Inner projections for two particles on a sphere around a magnetic monopole, with inverse-quartic repulsion

Two charged particles on a sphere that is pierced evenly by six flux quanta have H = ½(π₁² + π₂²) + V, with V = 80/r⁴ along the chord r, for unit radius. The π are kinetic momenta, every Landau level is kept, and there is no Zeeman term. E is the second level with total angular momentum 0, whose states are spatially symmetric.

Bounds are rounded outwards (lower ones down, upper ones up). Gaps come from the printed numbers.

Write the state as f(r) times the free state in the lowest Landau level. On f, H = 3 + K + V, and means ⟨…⟩ have the weight r¹³ on [0, 2]. Here Krᵏ = ¼k(k + 14) rᵏ − k(k + 12) rᵏ⁻², so Kr = −13/r + (15/4)r and Kr² = −28 + 8r². Its levels are 0, 8, 18, 30, … ⟨Krᵏ⟩ = 0 and ⟨r⟩ = 28/15 give ⟨r⁻¹⟩ = 7/13, ⟨r²⟩ = 7/2, ⟨r³⟩ = 112/17, ⟨r⁴⟩ = 112/9, ⟨r⁵⟩ = 448/19, ⟨r⁶⟩ = 224/5, ⟨r⁷⟩ = 256/3 and ⟨r⁸⟩ = 1792/11.

Schwarz's inequality gives V ≥ |g⟩⟨g|/⟨g²/V⟩ for any g. Choosing g = (K − ε)f makes this weaker repulsion solvable: it lifts as many of K's levels above ε as the quadratic form G = ⟨fg⟩ + ⟨g²/V⟩ has negative directions. Try f = 1 − (2/7)r², with Kf = 8 − (16/7)r² and 1/V = r⁴/80:
⟨f²⟩ = ⟨1 − (4/7)r² + (4/49)r⁴⟩ = 1 − 2 + 64/63 = 1/63
⟨r⁴f²⟩ = ⟨r⁴ − (4/7)r⁶ + (4/49)r⁸⟩ = 112/9 − 128/5 + 1024/77 = 496/3465.
So G = (31/17325)(ε − 8)² − (1/63)(ε − 8), negative from 8.000 to 16.871. Hence E − 3 ≥ 16.870.

At ε = 17.994, one of two levels must be lifted:
f = 1 − 0.8578r + 0.1735r²
g = 11.1514/r − 22.852 + 12.2185032r − 1.733959r²
⟨fg⟩ ≈ −0.009812161
⟨g²/V⟩ ≈ 0.009811856.
G ≈ −0.000000305 < 0, so E − 3 ≥ 17.994. Bazley's projection on 2, 3, 4, 8 and 16 of K's eigenfunctions gives 17.972, 17.976, 17.9941, 17.99652778 and 17.996528254.

Building f from the first n of 1, r, r², …, with Rayleigh–Ritz in the same, encloses E − 3. Gaps are relative to V's shift of this level, about 10.0.
n | lower | upper | gap | time
3 | 17.99 | 18.29 | 3.0% | 10 ms
4 | 17.9955 | 17.9994 | 0.039% | 20 ms
6 | 17.9965243 | 17.9965307 | 6.4×10⁻⁵% | 30 ms
8 | 17.99652816 | 17.99652840 | 2.4×10⁻⁶% | 30 ms
12 | 17.99652825476 | 17.99652825497 | 2.1×10⁻⁹% | 60 ms
So 20.99652825476 ≤ E ≤ 20.99652825497.